Free energy of the Ashkin–Teller model on the bilayer Lieb lattice

The infinite bilayer Lieb lattice has sites A to F in each cell (x,y). The bonds are A–B, A–C, A–C(−1,0), A–E, A–E(0,−1), B–D, B–D(−1,0), B–F, B–F(0,−1), C–D, E–F and their translates, where a bare letter means cell 0. Each site has an arrow at 0, 1, 2 or 3 right angles. δᵢⱼ is 1 for parallel arrows, oᵢⱼ is 1 for opposite ones, and both are otherwise 0. The Boltzmann weight has a factor (1/2)^δᵢⱼ · 3^oᵢⱼ for each bond. Z sums these weights on a box of N sites with free boundaries. Bound p = lim (ln Z)/N, which is −βf per site.

Bounds are rounded outwards (lower ones down, upper ones up), and the gaps between them come from the printed numbers.

Give the states 0, 1, 2, 3 independent probabilities (1/137, 0, 1/137, 135/137) on A; (1/137, 135/137, 1/137, 0) on B; (3/79, 145/158, 3/79, 1/158) on C and E; (3/79, 1/158, 3/79, 145/158) on D and F. By Gibbs–Bogoliubov, p is at least any state's entropy plus its mean log weight, here 0.2683 + 0.0139 ln(1/2) + 1.6501 ln 3, so p ≥ 2.0714.

Order the sites by y, then x, then letter, and write the weight as a product of one factor W per site, which depends on that site and on a few earlier ones, its shield. Summing over the last site turns its W into a number R(shield), and so on backwards, so each site multiplies Z by between min R and max R. Moving a positive factor from some sites in one W to their translates in another leaves p unchanged, and can make R more even. Each site is numbered 0, and its shield 1, 2, … is the first k of its list, but always includes those before the semicolon, with which it interacts.
A: C(−1,0), E(0,−1); D(−1,0), F(0,−1), E(1,−1), F(1,−1), E(−1,0)
B: A, D(−1,0), F(0,−1); F(1,−1), E(1,−1), F(−1,0), F(2,−1)
C: A; E(1,−1), B, F(1,−1), E(2,−1), F(2,−1), E(3,−1)
D: C, B; F(1,−1), E(1,−1), F(2,−1), E(2,−1), F(3,−1)
E: A; B, E(−1,0), F(−1,0), E(−2,0), C, E(1,−1)
F: E, B; F(−1,0), E(−1,0), F(−2,0), D, F(1,−1)
Shield states are listed up to rotations and reflections of all the spins together.

With nothing moved, only the sites that interact with site 0 matter.
A: W = (1/2)^(δ₀₁ + δ₀₂) · 3^(o₀₁ + o₀₂), so R(00) = 1/4 + 2 + 9 = 45/4, R(01) = 2×1/2 + 2×3 = 7, R(02) = 2×3/2 + 2 = 5.
B: W = (1/2)^(δ₀₁ + δ₀₂ + δ₀₃) · 3^(o₀₁ + o₀₂ + o₀₃), so R(000) = 1/8 + 2 + 27 = 233/8, R(001) = R(010) = R(011) = 1/4 + 1/2 + 9 + 3 = 51/4, R(002) = R(020) = R(022) = 3/4 + 2 + 9/2 = 29/4, R(012) = R(013) = R(021) = 2×3/2 + 1/2 + 3 = 13/2.
C: W = (1/2)^δ₀₁ · 3^o₀₁, and R = 1/2 + 2 + 3 = 11/2 always.
D: W = (1/2)^(δ₀₁ + δ₀₂) · 3^(o₀₁ + o₀₂), so R(00) = 1/4 + 2 + 9 = 45/4, R(01) = 2×1/2 + 2×3 = 7, R(02) = 2×3/2 + 2 = 5.
E: W = (1/2)^δ₀₁ · 3^o₀₁, and R = 1/2 + 2 + 3 = 11/2 always.
F: W = (1/2)^(δ₀₁ + δ₀₂) · 3^(o₀₁ + o₀₂), so R(00) = 1/4 + 2 + 9 = 45/4, R(01) = 2×1/2 + 2×3 = 7, R(02) = 2×3/2 + 2 = 5.
Hence 5 × 13/2 × 11/2 × 5 × 11/2 × 5 ≤ e^(6p) ≤ 45/4 × 233/8 × 11/2 × 45/4 × 11/2 × 45/4, and 1.684 ≤ p ≤ 2.341.

At k = 2, move factors from 1,2 of A to 0,2 of C and 1,2 of F to 0,2 of E.
A: W = (1/2)^(δ₀₁ + δ₀₂) · 3^(o₀₁ + o₀₂) · (2/3)^(−o₁₂ + δ₁₂), so R(00) = R(02) = 1/6 + 2×2/3 + 6 = 15/2, R(01) = 2×1/2 + 2×3 = 7.
B: W = (1/2)^(δ₀₁ + δ₀₂ + δ₀₃) · 3^(o₀₁ + o₀₂ + o₀₃), so R(000) = 1/8 + 2 + 27 = 233/8, R(001) = R(010) = R(011) = 1/4 + 1/2 + 9 + 3 = 51/4, R(002) = R(020) = R(022) = 3/4 + 2 + 9/2 = 29/4, R(012) = R(013) = R(021) = 2×3/2 + 1/2 + 3 = 13/2.
C: W = (1/2)^δ₀₁ · 3^o₀₁ · (3/2)^(−o₀₂ + δ₀₂), so R(00) = 3/4 + 2 + 2 = 19/4, R(01) = 1/2 + 3/2 + 3 + 2/3 = 17/3, R(02) = 1/3 + 2 + 9/2 = 41/6.
D: W = (1/2)^(δ₀₁ + δ₀₂) · 3^(o₀₁ + o₀₂), so R(00) = 1/4 + 2 + 9 = 45/4, R(01) = 2×1/2 + 2×3 = 7, R(02) = 2×3/2 + 2 = 5.
E: W = (1/2)^δ₀₁ · 3^o₀₁ · (3/2)^(−o₀₂ + δ₀₂), so R(00) = 3/4 + 2 + 2 = 19/4, R(01) = 1/2 + 3/2 + 3 + 2/3 = 17/3, R(02) = 1/3 + 2 + 9/2 = 41/6.
F: W = (1/2)^(δ₀₁ + δ₀₂) · 3^(o₀₁ + o₀₂) · (2/3)^(−o₁₂ + δ₁₂), so R(00) = R(02) = 1/6 + 2×2/3 + 6 = 15/2, R(01) = 2×1/2 + 2×3 = 7.
Hence 7 × 13/2 × 19/4 × 5 × 19/4 × 7 ≤ e^(6p) ≤ 15/2 × 233/8 × 41/6 × 45/4 × 41/6 × 15/2, and 1.748 ≤ p ≤ 2.278.

Next, arbitrary moved factors are optimized for each side separately, the lower one by a local search, which tries breaking the symmetry only up to k = 5. The upper bound is then the Markov entropy decomposition, which replaces the entropy per site by that of a site given its shield. Gaps are relative to Δ = p − 1.5721, the gain over uniformly random states, which is 0.526 at the midpoint of the best bounds.
k | shield states | p ≥ | p ≤ | gap/Δ | time
1 | 21 | 2.082 | 2.341 | 49% | 0.2 s
2 | 25 | 2.083 | 2.269 | 35% | 0.2 s
3 | 60 | 2.083 | 2.202 | 23% | 0.3 s
4 | 216 | 2.083 | 2.145 | 12% | 0.9 s
5 | 816 | 2.083 | 2.131 | 9.1% | 6 s
6 | 3,168 | 2.083 | 2.119 | 6.8% | 6 s
7 | 12,480 | 2.083 | 2.114 | 5.9% | 17 s

The table's best lower bound uses factors that break the symmetry as the product state does. The symmetric ones found give only 2.004. The Bethe approximation, 2.0853, is not excluded by the bounds. At k = 4, the upper bound is 2.341 with nothing moved, no better with one-site factors, 2.146 with pairs and 2.145 with triples, as with all factors.

The local distribution that attains the k = 7 upper bound has, uncertified, ⟨δᵢⱼ⟩ = 0.021 and ⟨oᵢⱼ⟩ = 0.797, against 0.008 and 0.900 in the product state. With the weight 3^(oᵢⱼ) changed to w^(oᵢⱼ), the bounds on p are these.
w | product state ≥ | k = 4 ≥ | k = 4 ≤
3/2 | 1.256 | 1.383 | 1.401
2 | 1.488 | 1.595 | 1.650
5/2 | 1.783 | 1.826 | 1.898
3 | 2.071 | 2.083 | 2.145
4 | 2.564 | 2.567 | 2.598
5 | 2.962 | 2.963 | 2.981
8 | 3.814 | 3.8152 | 3.8208